The order of the levels of a linear potential with an exponential centre

In the continuum in three dimensions, H = −∇² + V(r) (ħ = 1, mass ½), with V(r) = r + 8e^(−r). A level's label starts with its number of radial nodes plus one. In what order do the lowest levels come, and how short a proof does each step have?

Bounds are rounded outwards (lower ones down, upper ones up), and each staircase's heights away from the curve that it bounds, sometimes with an extra margin. Gaps between levels come from the printed numbers.

At a fixed energy ε, the reduced radial function obeys w″ = Qw, with Q = ℓ(ℓ + 1)/r² + (V − ε). By Sturm's theorem its zeros count the sector's levels below ε, and raising Q can only remove zeros. So a staircase above Q can prove that one level is below ε, and a staircase below Q that the next is above. The table lists consecutive levels from a validated integration, with the running number of states, not counting spin. It then gives the uncertified kinetic energy, the gap to the next level, between the middles of their intervals and relative to the lower one's kinetic energy, a separating ε, and the fewest steps found for the two staircases, with at most 60 each and round radii.

level | E between | states | ⟨T⟩ | gap | ε | steps
1s | 3.7890 and 3.7891 | 1 | 0.375 | 112% | 4 | 10 + 6
1p | 4.2095 and 4.2096 | 4 | 0.716 | 78% | 4.5 | 9 + 4
1d | 4.770 and 4.771 | 9 | 1.08 | 30% | 4.9 | 17 + 12
2s | 5.093 and 5.094 | 10 | 1.00 | 29% | 5.3 | 15 + 17
1f | 5.382 and 5.383 | 17 | 1.41 | 11% | 5.46 | 25 + 44
2p | 5.532 and 5.533 | 20 | 1.31 | 36% | 5.8 | 15 + 5
1g | 6.0098 and 6.0099 | 29 | 1.72 | 3.0% | – | none found
2d | 6.0621 and 6.0622 | 34 | 1.61 | 15% | 6.18 | 31 + 27
3s | 6.300 and 6.301 | 35 | 1.54 | – | – | –

Two of these pairs of staircases are written out below. On a step of height ±k², let a be k times its length. Then y = w′/w becomes k(y + k tanh a)/(k + y tanh a) for +k², and k(y − k tan a)/(k + y tan a) for −k². w starts at zero, and the last step adds a zero if it's entered with y < −k. A wall is an infinitely high step, which starts w at zero or ends the count. Each row gives the radius where a step ends, its height (proved in interval arithmetic), a, the new y and the zeros so far. The proof itself uses unrounded a and y.

For 1d < 4.9, Q = 6/r² − 4.9 + r + 8e^(−r), and a staircase above Q must give at least one zero:
r | height | a | y | zeros
0.78 | wall | – | ∞ | 0
1.2 | 9.41 | 1.288 | 3.572 | 0
1.5 | 2.877 | 0.5089 | 2.197 | 0
1.75 | 1.052 | 0.2564 | 1.596 | 0
2 | 0.2 | 0.1118 | 1.178 | 0
2.25 | −0.317 | 0.1408 | 0.8471 | 0
2.5 | −0.621 | 0.1970 | 0.5680 | 0
3.2 | −0.783 | 0.6194 | −0.04320 | 0
3.5 | −0.668 | 0.2452 | −0.2510 | 0
3.7 | −0.563 | 0.1501 | −0.3839 | 0
4 | −0.378 | 0.1844 | −0.5644 | 0
4.3 | −0.166 | 0.1222 | −0.7404 | 0
4.6 | 0.064 | 0.07589 | −0.9267 | 0
5 | 0.394 | 0.2511 | −1.213 | 0
5.6 | 0.921 | 0.5758 | −2.078 | 0
7.4 | 2.615 | 2.911 | 1.696 | 1
∞ | wall | – | – | 1

For 2s > 4.9, Q = −4.9 + r + 8e^(−r), and a staircase below Q must give at most one zero:
r | height | a | y | zeros
0.79 | −0.48 | 0.5473 | 1.137 | 0
1.1 | −1.14 | 0.3310 | 0.5637 | 0
1.4 | −1.53 | 0.3711 | 0.06998 | 0
3.1 | −1.83 | 2.300 | 1.682 | 1
3.5 | −1.44 | 0.4800 | 0.6114 | 1
3.9 | −1.16 | 0.4308 | 0.09229 | 1
4.2 | −0.84 | 0.2750 | −0.1617 | 1
4.6 | −0.59 | 0.3072 | −0.4344 | 1
5 | −0.22 | 0.1876 | −0.6351 | 1
5.5 | 0.15 | 0.1936 | −0.8174 | 1
6.6 | 0.63 | 0.8731 | −0.9397 | 1
∞ | 1.71 | – | k ≈ 1.308 | 1

For 2p < 5.8, Q = 2/r² − 5.8 + r + 8e^(−r), and a staircase above Q must give at least two zeros:
r | height | a | y | zeros
0.44 | wall | – | ∞ | 0
0.8 | 10.13 | 1.146 | 3.899 | 0
1.1 | 1.72 | 0.3934 | 2.078 | 0
1.35 | −0.38 | 0.1541 | 1.301 | 0
1.6 | −1.27 | 0.2817 | 0.7306 | 0
1.95 | −1.8 | 0.4696 | 0.03901 | 0
2.95 | −2.18 | 1.476 | −12.17 | 0
3.9 | −1.6 | 1.202 | 0.6468 | 1
4.3 | −1.28 | 0.4525 | 0.07570 | 1
4.7 | −0.93 | 0.3857 | −0.3062 | 1
5.1 | −0.57 | 0.3020 | −0.6196 | 1
5.5 | −0.2 | 0.1789 | −0.9346 | 1
6.2 | 0.47 | 0.4799 | −1.605 | 1
8 | 2.24 | 2.694 | 1.947 | 2
∞ | wall | – | – | 2

For 1g > 5.8, Q = 20/r² − 5.8 + r + 8e^(−r), and a staircase below Q must give no zeros:
r | height | a | y | zeros
2.15 | 1.608 | 2.726 | 1.279 | 0
2.75 | 0.106 | 0.1953 | 0.7633 | 0
4.8 | −0.442 | 1.363 | −0.3707 | 0
5.7 | −0.067 | 0.2330 | −0.6545 | 0
∞ | 0.542 | – | k ≈ 0.7362 | 0